A one-dimensional cluster A₂B₂C with contact forces

The real line holds two bosons A of mass 4, two bosons B of mass 1 and a fixed centre C. H = Σpᵢ²/2mᵢ + Σgᵢⱼδ(xᵢ − xⱼ) over ten pairs (ħ = 1), where g(AA) = −2, g(AB) = −1, g(AC) = −1, g(BB) = −1 and g(BC) = 1. Is A₂B₂C stable, and where is the bottom E of its spectrum?

Decimal bounds, including those on the margin of stability, are rounded outwards (lower ones down, upper ones up). Percentages come from the printed bounds.

A pair of reduced mass μ has the cusp exp(−κ|x|), with κ = −μg: κ(AA) = 2 × 2 = 4, κ(AB) = 1 × 4/5 = 4/5, κ(AC) = 1 × 4 = 4, κ(BB) = 1 × 1/2 = 1/2 and κ(BC) = −1 × 1 = −1. So A₂ is bound at −½ × 4 × 2 = −4, AB is bound at −½ × 4/5 × 1 = −2/5, AC is bound at −½ × 4 × 1 = −2 and B₂ is bound at −½ × 1/2 × 1 = −1/4.

Share each particle's kinetic energy equally among its attractive pairs (four for A, three for B), which then have reduced masses μ(AA) = 8, μ(AB) = 48/19, μ(AC) = 16 and μ(BB) = 3/2. Dropping the BC repulsion leaves E ≥ −Σμg²/2 = −2873/76 ≥ −37.8027.

Barta: E is at least the least Hψ/ψ of any positive ψ. The product ψ of the ten cusps cancels every δ, and decays in each gap at the rate a = Σκ of the pairs spanning it. With vᵢ = −∂ᵢ ln ψ/mᵢ, the 16 orderings up to reflection have
ordering | a | v | Hψ/ψ = −Σ½mv² | probability, rounded to sum to 1
AABBC | 48/5, 56/5, 91/10, 6 | −12/5, −2/5, 21/10, 31/10, 0 | −377/20 | 0.0029
AABCB | 48/5, 56/5, 91/10, 11/10 | −12/5, −2/5, 21/10, 0, 11/10 | −293/20 | 0.0159
AACBB | 48/5, 56/5, 6/5, 11/10 | −12/5, −2/5, 0, 1/10, 11/10 | −249/20 | 0.1205
ABABC | 48/5, 91/10, 91/10, 6 | −12/5, 1/2, 0, 31/10, 0 | −329/20 | 0.0036
ABACB | 48/5, 91/10, 91/10, 11/10 | −12/5, 1/2, 0, 0, 11/10 | −49/4 | 0.0196
ABBAC | 48/5, 91/10, 38/5, 6 | −12/5, 1/2, 3/2, 2/5, 0 | −1309/100 | 0.0043
ABBCA | 48/5, 91/10, 38/5, 48/5 | −12/5, 1/2, 3/2, 0, 12/5 | −2429/100 | 0.0027
ABCAB | 48/5, 91/10, 91/10, 11/10 | −12/5, 1/2, 0, 2, 11/10 | −81/4 | 0.0196
ABCBA | 48/5, 91/10, 91/10, 48/5 | −12/5, 1/2, 0, −1/2, 12/5 | −2329/100 | 0.0011
ACABB | 48/5, 38/5, 6/5, 11/10 | −12/5, 0, 8/5, 1/10, 11/10 | −69/4 | 0.1776
ACBAB | 48/5, 38/5, 91/10, 11/10 | −12/5, 0, −3/2, 2, 11/10 | −85/4 | 0.0234
BAABC | 11/10, 91/10, 91/10, 6 | −11/10, −2, 0, 31/10, 0 | −1341/100 | 0.0313
BAACB | 11/10, 91/10, 91/10, 11/10 | −11/10, −2, 0, 0, 11/10 | −921/100 | 0.1707
BABAC | 11/10, 91/10, 38/5, 6 | −11/10, −2, 3/2, 2/5, 0 | −201/20 | 0.0374
BACAB | 11/10, 91/10, 91/10, 11/10 | −11/10, −2, 0, 2, 11/10 | −1721/100 | 0.0853
BBAAC | 11/10, 6/5, 38/5, 6 | −11/10, −1/10, −8/5, 2/5, 0 | −121/20 | 0.2841
The least value, in ABBCA, proves E ≥ −2429/100 = −24.2900. The probabilities go as 1/Πa, halved for ABCBA and BACAB with no separate mirror image, and averaging with their unrounded values gives E ≤ −11.7466.

The v need not be a gradient. Squaring ∂ᵢ + mᵢvᵢ proves E ≥ −max Σ½mv² whenever the separation speeds of two neighbours, before and after their exchange, add up to at least −2g: 4 for AA, 2 for AB, 2 for AC, 2 for BB and −2 for BC. The centre C keeps v = 0. The optimum rounds to this, with v reversed and negated in mirror images.
ordering | v | Σ½mv²
AABBC | −1.9, 0.1, 1.84, 2.84, 0 | 12.9656
AABCB | −2.22, −0.22, 2.34, 0, 0.84 | 13.0442
AACBB | −2.42, −0.42, 0, 0.34, 1.34 | 13.0212
ABABC | −2, −0.02, 0.24, 3.15, 0 | 13.07665
ABACB | −2.44, 0.16, −0.4, 0, 1.15 | 12.90125
ABBAC | −2.51, −0.37, 0.63, −0.28, 0 | 13.0239
ABBCA | −1.72, 0.43, 1.43, 0, 1.72 | 12.9485
ABCAB | −1.86, 0.56, 0, 1.6, 1.25 | 12.97725
ABCBA | −1.78, 0.57, 0, −0.57, 1.78 | 12.9985
ACABB | −1.81, 0, 1.58, 0.58, 1.58 | 12.9614
ACBAB | −1.75, 0, −1.44, 1.56, 1.41 | 13.02305
BAABC | −1.8, −1.78, 0.22, 3.13, 0 | 12.95205
BAACB | −1.71, −2.31, −0.31, 0, 1.13 | 12.9649
BABAC | −2.14, −2.28, 0.66, −0.25, 0 | 13.0294
BACAB | −1.27, −1.69, 0, 1.69, 1.27 | 13.0373
BBAAC | −2.25, −1.25, −2.19, −0.19, 0 | 12.9769
In ACABB, for instance, AC has 1.81 + 0.19 = 2 with CAABB, CA has 1.58 + 0.42 = 2 with AACBB, AB has −1 + 3 = 2 with ACBAB and BB has 2 × 1 = 2. Hence E ≥ −13.07665.

For an upper bound, let the rate in a gap depend freely on the two groups that it separates: a = 8.9 for A–AB₂C, 1.4 for B–A₂BC, 8.8 for C–A₂B₂, 11.4 for A₂–B₂C, 9.2 for AB–ABC, 8.7 for AC–AB₂, 2 for B₂–A₂C and 10.5 for BC–A₂B.
ordering | probability, rounded to sum to 1 | v | Σ½mv² | contacts Σga
AABBC | 0.0040 | −2.225, −0.625, 0.9, 1.7, 0 | 12.53 | −17.8 − 11.4 − 10.5 + 8.8 = −30.9
AABCB | 0.0248 | −2.225, −0.625, 0.9, 0, 1.4 | 12.07 | −17.8 − 11.4 + 10.5 + 1.4 = −17.3
AACBB | 0.1302 | −2.225, −0.625, 0, 0.6, 1.4 | 11.84 | −17.8 − 11.4 + 2 − 1.4 = −28.6
ABABC | 0.0049 | −2.225, −0.3, −0.325, 1.7, 0 | 11.60 | −8.9 − 9.2 − 10.5 + 8.8 = −19.8
ABACB | 0.0307 | −2.225, −0.3, −0.325, 0, 1.4 | 11.14 | −8.9 − 9.2 − 10.5 + 1.4 = −27.2
ABBAC | 0.0059 | −2.225, −0.3, 0.5, −0.025, 0 | 10.07 | −8.9 − 9.2 − 8.7 − 8.8 = −35.6
ABBCA | 0.0058 | −2.225, −0.3, 0.5, 0, 2.225 | 19.97 | −8.9 − 9.2 + 8.7 − 8.9 = −18.3
ABCAB | 0.0351 | −2.225, −0.3, 0, 1.95, 1.4 | 18.53 | −8.9 + 9.2 − 9.2 − 1.4 = −10.3
ABCBA | 0.0028 | −2.225, −0.3, 0, 0.3, 2.225 | 19.89 | −8.9 + 9.2 + 9.2 − 8.9 = 0.6
ACABB | 0.1706 | −2.225, 0, 1.675, 0.6, 1.4 | 16.67 | −8.9 − 8.7 − 2 − 1.4 = −21
ACBAB | 0.0371 | −2.225, 0, −0.5, 1.95, 1.4 | 18.61 | −8.9 + 8.7 − 9.2 − 1.4 = −10.8
BAABC | 0.0311 | −1.4, −1.95, −0.325, 1.7, 0 | 10.24 | −1.4 − 18.4 − 10.5 + 8.8 = −21.5
BAACB | 0.1954 | −1.4, −1.95, −0.325, 0, 1.4 | 9.776 | −1.4 − 18.4 − 10.5 + 1.4 = −28.9
BABAC | 0.0375 | −1.4, −1.95, 0.5, −0.025, 0 | 8.711 | −1.4 − 9.2 − 8.7 − 8.8 = −28.1
BACAB | 0.1115 | −1.4, −1.95, 0, 1.95, 1.4 | 17.17 | −1.4 − 9.2 − 9.2 − 1.4 = −21.2
BBAAC | 0.1726 | −1.4, −0.6, −1.675, −0.025, 0 | 6.773 | −1.4 − 2 − 17.4 − 8.8 = −29.6
The unrounded entries give E ≤ −12.3656, and sums of 3, 8 and 24 such functions, with identical particles told apart and then symmetrized, give −12.4461, −12.5560 and −12.6303 (4.2 s).

Against E ≤ −12.6303, relative gaps are 199% for shared kinetic energy, 92% for Barta and 2.8% for the unrounded v, whose bound is −12.9898 (50 ms). Dropping the BC repulsion lowers that to −15.473. Uncertified, the optimum's multipliers (and the trial state) give probability 0.178 (0.197) to BAACB, 0.180 (0.177) to ACABB and 0.135 (0.139) to AACBB, the trial state's three likeliest orderings, while ⟨δ⟩ is 5.20 (5.11) for AA, 1.21 (1.12) for AB, 5.79 (5.77) for AC, 0.88 (0.82) for BB and 0.86 (0.94) for BC.

The same bound on the fragments gives thresholds of at least −11.7070 for B + A₂BC, at least −11.3612 for B₂ + A₂C, at least −7.9610 for C + A₂B₂, at least −5.4866 for BC + A₂B, at least −4.2500 for A₂ + B₂C, at least −3.4035 for AC + AB₂, at least −2.7579 for A + AB₂C and at least −2.5147 for AB + ABC. So A₂B₂C is stable, by at least 0.9233, or about 7.3% of |E|.